BeB⁸⁺ at a bond length of 0.4: bounding the mean distance from the nucleus of charge 5 from both sides by a moment bootstrap

An electron moves around two fixed nuclei on the z axis: A, of charge 5, at z = −0.2, and B, of charge 4, at z = 0.2. The boron nucleus is A, not B. The electron's distances are a from A and b from B. E is the ground-state energy. In atomic units, without the constant Coulomb energy between A and B,
  H = −∇²/2 + V, with V = −5/a − 4/b.
Take it as known from a trial state that E ≤ −23.6986. The trial state's other means are not bounds, however. The task is to bound the mean distance from the nucleus of charge 5 in the exact state, without a basis set.

The configurations are |a − b| ≤ 0.4 ≤ a + b. Let c = (a² + b² − 0.16)/(2ab), the cosine of the angle between the directions to A and B. The lowest state is unique and has no nodes, so it is a function of a and b. With Δ = ∇²,
  |∇a|² = 1, |∇b|² = 1, ∇a·∇b = c, Δa = 2/a, Δb = 2/b.
The quantity to bound is the mean of O = a. In the trial state, which comes from a large variational calculation, this mean is about 0.310 (computed).

Let ψ be the lowest state, ⟨X⟩ the mean of X with weight |ψ|², and g = ∇ ln ψ. For any function f, ⟨f(H − E)⟩ = 0, which after integrating by parts reads
  ⟨f|g|²/2 + f(V − E) − Δf/4⟩ = 0.
For any vector field Y, integrating by parts gives
  ⟨Y·g + div Y/2⟩ = 0,
where div(h∇v) = ∇h·∇v + hΔv. Here Y and ∇f must stay bounded near the charges, have no jumps, and grow at most like a power, so that no boundary term is left. The bootstrap keeps a few of these identities, forgets that they come from a wave function, and allows any probability distribution of the configuration and of g that satisfies them. The bound is the most extreme mean of any allowed distribution. An identity that this distribution already satisfies can't improve it alone. One that it violates may not either, if other distributions tie with it. To prove a bound, add the identities with multipliers, so that f and Y become sums. Completing the square in g gives
  ⟨f(V − E) − Δf/4 + div Y/2 − |Y|²/(2f)⟩ ≤ 0, provided that f ≥ 0.
As f ≥ 0, this stays true with E raised to −23.6986. Call the function in these brackets U. Then if O + U ≥ C everywhere, ⟨O⟩ ≥ C, and if O − U ≤ C everywhere, ⟨O⟩ ≤ C. “Proved” means that this was verified rigorously for all configurations by Bernstein subdivision. Proved bounds are rounded outwards. Limits are for ε → 0⁺, and a vanishing probability can still add to a mean that is large there. The distributions are rounded, so they meet even the kept identities only to within about 3% of their terms.

Each round scans a list of 26 simple identities (27 for the upper bound) for single additions, taking each f with its matching Y. It also looks for groups, by adding all the identities up to some degree and, if they gain, dropping the least useful in turn. It sets aside additions that gain too little, are numerically doubtful, or would bring more than 6 new identities or 14 in all. Of the rest it keeps the one with the largest estimate of ln(old gap/new gap)/(n + 1), even if another has a better bound. Here n is the number of identities added, and the gap is to the trial state's mean of O. Any other additions shown are picked afterwards, and only if their bounds are worse and don't nearly tie. The tests on the distributions also come afterwards, and play no part in the choice.

First the lower bound. Start with (1), (2) and (3):
  (1) f = 1: ⟨|g|²⟩/2 − 5⟨1/a⟩ − 4⟨1/b⟩ − E = 0.
  (2) Y = ∇a: ⟨∇a·g⟩ + ⟨1/a⟩ = 0.
  (3) Y = ∇b: ⟨∇b·g⟩ + ⟨1/b⟩ = 0.
With f = 0.0007 and Y = 0.008∇a + 0.003∇b, ⟨O⟩ ≥ 0.06 is proved.

Round 1. Some of the candidate identities:
  (4) f = b: ⟨b|g|²⟩/2 − ⟨1/b⟩/2 − 4 − 5⟨b/a⟩ − E⟨b⟩ = 0.
  (5) Y = b∇a: ⟨b∇a·g⟩ + ⟨b/a⟩ + ⟨c⟩/2 = 0.
  (6) Y = b∇b: ⟨b∇b·g⟩ + 3/2 = 0.
  (7) f = a²: ⟨a²|g|²⟩/2 − 3/2 − 4⟨a²/b⟩ − 5⟨a⟩ − E⟨a²⟩ = 0.
  (8) Y = a²∇a: ⟨a²∇a·g⟩ + 2⟨a⟩ = 0.
  (9) Y = a²∇b: ⟨a²∇b·g⟩ + ⟨a²/b⟩ + ⟨ac⟩ = 0.
  (10) f = a: ⟨a|g|²⟩/2 − ⟨1/a⟩/2 − 5 − 4⟨a/b⟩ − E⟨a⟩ = 0.
Adding identities to those kept so far would give (computed):
  (4), (5) and (6): ⟨O⟩ ≥ 0.219
  (7), (8) and (9): ⟨O⟩ ≥ 0.150
  (4), (5) and (10): ⟨O⟩ ≥ 0.239
Keep (4), (5) and (10). Leaving one of them out would give, for example (computed):
  (4) and (10) alone: ⟨O⟩ ≥ 0.113
  (4) and (5) alone: ⟨O⟩ ≥ 0.197
With f = 0.012 − 0.0145a + 0.0445b and Y = (0.02 + 0.32b)∇a + 0.053∇b, ⟨O⟩ ≥ 0.236 is proved.
The allowed distribution with the smallest ⟨O⟩ is about this one (computed), which no wave function has:
  probability 0.47 at a = 0.144, b = 0.544 (on the axis, on the side of A), with g = −5.69∇a − 1.6∇b
  probability 0.27 at a = 0.165, b = 0.235 (between A and B, on the side of A), with g = −4.74∇a − 2.64∇b
  probability 0.14 at a = 0.53, b = 0.13 (on the axis, on the side of B), with g = −6.1∇a − 5.25∇b
  probability 0.12 at a = 0.31, b = 0.09 (between A and B, on the side of B), with g = −4.24∇a − 4.6∇b
  probability 0.014ε at a = 1/ε + 0.4, b = 1/ε (far away, on the axis, on the side of B), with g = −10.7∇a

Round 2. Some of the candidate identities, tested on this distribution with E = −23.6986:
  (6) as above.
    Here the left side is −2.09 + 1.50 ≈ −0.59.
  (11) Y = a∇b: ⟨a∇b·g⟩ + ⟨a/b⟩ + ⟨c⟩/2 = 0.
    Here the left side is −1.41 + 1.30 + 0.11 ≈ 0.00.
  (12) Y = a∇a: ⟨a∇a·g⟩ + 3/2 = 0.
    Here the left side is −1.57 + 1.50 ≈ −0.07.
Adding identities to those kept so far would give (computed):
  (6) and (11): ⟨O⟩ ≥ 0.259
  (11): no gain (meaning under about 1% of what is left to gain)
  (6): ⟨O⟩ ≥ 0.253
  (12): ⟨O⟩ ≥ 0.240
Keep (6) and (11). With f = 0.02385 − 0.025a + 0.054b and Y = (0.0148 + 0.5b)∇a + (0.134 − 0.09a − 0.1b)∇b, ⟨O⟩ ≥ 0.257 is proved.
The allowed distribution with the smallest ⟨O⟩ is about this one (computed), which no wave function has:
  probability 0.51 at a = 0.183, b = 0.424 (on the side of A), with g = −5.38∇a − 1.78∇b
  probability 0.23 at a = 0.161, b = 0.423 (on the side of A), with g = −5.3∇a − 1.81∇b
  probability 0.14 at a = 0.542, b = 0.142 (on the axis, on the side of B), with g = −4.78∇a − 3.95∇b
  probability 0.12 at a = 0.31, b = 0.09 (between A and B, on the side of B), with g = −2.85∇a − 4.63∇b
  probability 0.56ε at a = ε, b = 0.4 + ε (at A), with g = −4.73∇a − 2.07∇b
  probability 0.017ε at a = 1/ε + 0.4, b = 1/ε (far away, on the axis, on the side of B), with g = −17.2∇a + 6.55∇b

Round 3. Some of the candidate identities, tested on this distribution with E = −23.6986:
  (7) as above.
    Here the left side tends to +∞.
  (8) as above.
    Here the left side tends to −∞.
  (9) as above.
    Here the left side tends to −∞.
  (13) f = ab: ⟨ab|g|²⟩/2 − ⟨a/b⟩/2 − ⟨b/a⟩/2 − 4⟨a⟩ − 5⟨b⟩ − ⟨c⟩/2 − E⟨ab⟩ = 0.
    Here the left side tends to +∞.
  (14) Y = ab∇a: ⟨ab∇a·g⟩ + 3⟨b⟩/2 + ⟨ac⟩/2 = 0.
    Here the left side tends to −∞.
  (15) Y = ab∇b: ⟨ab∇b·g⟩ + 3⟨a⟩/2 + ⟨bc⟩/2 = 0.
    Here the left side tends to −∞.
  (12) as above.
    Here the left side is −1.55 + 1.50 ≈ −0.05.
Adding identities to those kept so far would give (computed):
  (7), (8) and (9): ⟨O⟩ ≥ 0.277
  (13), (14) and (15): ⟨O⟩ ≥ 0.263
  (12): ⟨O⟩ ≥ 0.262
Keep (7), (8) and (9). Leaving one of them out would give, for example (computed):
  (7) and (8) alone: ⟨O⟩ ≥ 0.267
  (7) and (9) alone: ⟨O⟩ ≥ 0.267
With f = 0.0384 − 0.027a + 0.0364b + 0.008a² and Y = (0.1394 + 0.28b − 0.25a²)∇a + (0.0797 + 0.07a − 0.05b + 0.2a²)∇b, ⟨O⟩ ≥ 0.275 is proved.
The allowed distribution with the smallest ⟨O⟩ is about this one (computed), which no wave function has:
  probability 0.657 at a = 0.185, b = 0.389 (on the side of A), with g = −5.01∇a − 1.67∇b
  probability 0.13 at a = 0.36, b = 0.105 (on the side of B), with g = −4.07∇a − 3.74∇b
  probability 0.12 at a = 0.51, b = 0.21 (on the side of B), with g = −3.88∇a − 4.57∇b
  probability 0.093 at a = 0.5, b = 0.9 (on the axis, on the side of A), with g = −5.51∇a − 2.01∇b
  probability 1.1ε at a = ε, b = 0.4 + ε (at A), with g = −4.75∇a − 1.1∇b

Round 4. Some of the candidate identities, tested on this distribution with E = −23.6986:
  (12) as above.
    Here the left side is −1.57 + 1.50 ≈ −0.07.
  (16) Y = b²∇b: ⟨b²∇b·g⟩ + 2⟨b⟩ = 0.
    Here the left side is −0.863 + 0.756 ≈ −0.107.
  (14) as above.
    Here the left side is −0.670 + 0.567 + 0.049 ≈ −0.054.
  (17) f = b²: ⟨b²|g|²⟩/2 − 3/2 − 5⟨b²/a⟩ − 4⟨b⟩ − E⟨b²⟩ = 0.
    Here the left side is 3.84 − 1.50 − 4.39 − 1.51 + 4.30 ≈ 0.74.
  (18) Y = b²∇a: ⟨b²∇a·g⟩ + ⟨b²/a⟩ + ⟨bc⟩ = 0.
    Here the left side is −1.14 + 0.88 + 0.14 ≈ −0.12.
Adding identities to those kept so far would give (computed):
  (12): ⟨O⟩ ≥ 0.289
  (16): no gain
  (14): ⟨O⟩ ≥ 0.278
  (16), (17) and (18): ⟨O⟩ ≥ 0.286
Keep (12). With f = 0.06235 − 0.103a + 0.0242b + 0.03a² and Y = (0.214 − 0.4a + 0.24b + 0.07a²)∇a + (0.1075 + 0.08a − 0.09b − 0.1a²)∇b, ⟨O⟩ ≥ 0.287 is proved.

Now the upper bound. Start with (1), (2) and (3).
No bound is found with these alone, so the search first adds (10) and (11).
With f = 0.0006 + 0.0683a and Y = 0.053∇a + (0.29a − 0.004)∇b, ⟨O⟩ ≤ 0.386 is proved.
The allowed distribution with the largest ⟨O⟩ is about this one (computed), which no wave function has:
  probability 0.89 at a = 0.16, b = 0.56 (on the axis, on the side of A), with g = −4.6∇a − 3.68∇b
  probability 0.11 at a = 0.0325, b = 0.3675 (between A and B, on the side of A), with g = −18.8∇a − 1.9∇b
  probability 3.6ε at a = 0.4 + ε, b = ε (at B), with g = −1.9∇a − 4.01∇b
  probability 0.24ε at a = 1/ε, b = 1/ε + 0.4 (far away, on the axis, on the side of A), with g = −4.25∇b

Round 1. Some of the candidate identities, tested on this distribution with E = −23.6986:
  (5) as above.
    Here the left side is −5.83 + 4.36 + 0.39 ≈ −1.08.
  (6) as above.
    Here the left side is −4.46 + 1.50 ≈ −2.96.
  (12) as above.
    Here the left side is −2.26 + 1.50 ≈ −0.76.
Adding identities to those kept so far would give (computed):
  (5) and (6): ⟨O⟩ ≤ 0.351
  (5): ⟨O⟩ ≤ 0.376
  (12): ⟨O⟩ ≤ 0.360
  (6): ⟨O⟩ ≤ 0.370
Keep (5) and (6). With f = 0.0027 + 0.066a and Y = (0.031 + 0.086b)∇a + (0.027 + 0.24a − 0.06b)∇b, ⟨O⟩ ≤ 0.352 is proved.
The allowed distribution with the largest ⟨O⟩ is about this one (computed), which no wave function has:
  probability 0.445 at a = 0.112, b = 0.362 (on the side of A), with g = −6.16∇a − 3.19∇b
  probability 0.33 at a = 0.582, b = 0.182 (on the axis, on the side of B), with g = −1.1∇a − 3.79∇b
  probability 0.17 at a = 0.54, b = 0.94 (on the axis, on the side of A), with g = −2.92∇a − 2.61∇b
  probability 0.055 at a = 0.32, b = 0.15 (on the side of B), with g = −1.84∇a − 3.98∇b

Round 2. Some of the candidate identities, tested on this distribution with E = −23.6986:
  (12) as above.
    Here the left side is −1.73 + 1.50 ≈ −0.23.
  (7) as above.
    Here the left side is 2.25 − 1.50 − 2.88 − 1.76 + 4.09 ≈ 0.20.
  (8) as above.
    Here the left side is −0.854 + 0.703 ≈ −0.151.
  (9) as above.
    Here the left side is −0.850 + 0.720 + 0.267 ≈ 0.137.
  (17) as above.
    Here the left side is 3.61 − 1.50 − 4.11 − 1.56 + 5.23 ≈ 1.67.
  (18) as above.
    Here the left side is −1.21 + 0.82 + 0.18 ≈ −0.21.
  (16) as above.
    Here the left side is −1.00 + 0.78 ≈ −0.22.
  (4) as above.
    Here the left side is 6.45 − 1.79 − 4.00 − 9.32 + 9.22 ≈ 0.56.
Adding identities to those kept so far would give (computed):
  (12): ⟨O⟩ ≤ 0.348
  (16), (17) and (18): ⟨O⟩ ≤ 0.347
  (7), (8) and (9): ⟨O⟩ ≤ 0.324
  (4): ⟨O⟩ ≤ 0.350
Keep (7), (8) and (9). Leaving one of them out would give, for example (computed):
  (7) and (8) alone: ⟨O⟩ ≤ 0.350
  (7) and (9) alone: ⟨O⟩ ≤ 0.329
With f = 0.01813 + 0.0243a + 0.1a² and Y = (0.0909 + 0.03b + 0.13a²)∇a + (0.036 + 0.133a − 0.05b + 0.54a²)∇b, ⟨O⟩ ≤ 0.325 is proved.
The allowed distribution with the largest ⟨O⟩ is about this one (computed), which no wave function has:
  probability 0.543 at a = 0.345, b = 0.342 (on the side of B), with g = −3.04∇a − 3.36∇b
  probability 0.28 at a = 0.131, b = 0.366 (on the side of A), with g = −4.52∇a − 1.93∇b
  probability 0.11 at a = 0.449, b = 0.077 (on the side of B), with g = −2.43∇a − 4.08∇b
  probability 0.067 at a = 0.77, b = 1.17 (on the axis, on the side of A), with g = −2.11∇a − 4.16∇b
  probability 0.38ε at a = ε, b = 0.4 + ε (at A), with g = −5.68∇a − 0.88∇b

Round 3. Some of the candidate identities, tested on this distribution with E = −23.6986:
  (13) as above.
    Here the left side is 2.27 − 0.67 − 0.80 − 1.30 − 1.88 − 0.15 + 3.36 ≈ 0.83.
  (15) as above.
    Here the left side is −0.699 + 0.487 + 0.067 ≈ −0.145.
  (18) as above.
    Here the left side is −1.00 + 0.65 + 0.13 ≈ −0.22.
  (4) as above.
    Here the left side is 5.37 − 1.92 − 4.00 − 7.97 + 8.89 ≈ 0.37.
  (14) as above.
    Here the left side is −0.721 + 0.563 + 0.071 ≈ −0.087.
Adding identities to those kept so far would give (computed):
  (18): ⟨O⟩ ≤ 0.3231
  (4): ⟨O⟩ ≤ 0.3237
  (14): ⟨O⟩ ≤ 0.3234
  (13), (14) and (15): ⟨O⟩ ≤ 0.3170
Keep (13), (14) and (15). Leaving one of them out would give, for example (computed):
  (13) and (15) alone: ⟨O⟩ ≤ 0.3192
  (13) and (14) alone: ⟨O⟩ ≤ 0.3232
With f = 0.02739 + 0.0651a + 0.088a² − 0.05ab and Y = (0.157 + 0.0075b + 0.07a² + 0.15ab)∇a + (0.0351 + 0.37a − 0.01b + 0.5a² − 0.5ab)∇b, ⟨O⟩ ≤ 0.3174 is proved.
One more round was tried, but did not end in a better proved bound.

Together, 0.287 ≤ ⟨O⟩ ≤ 0.3174.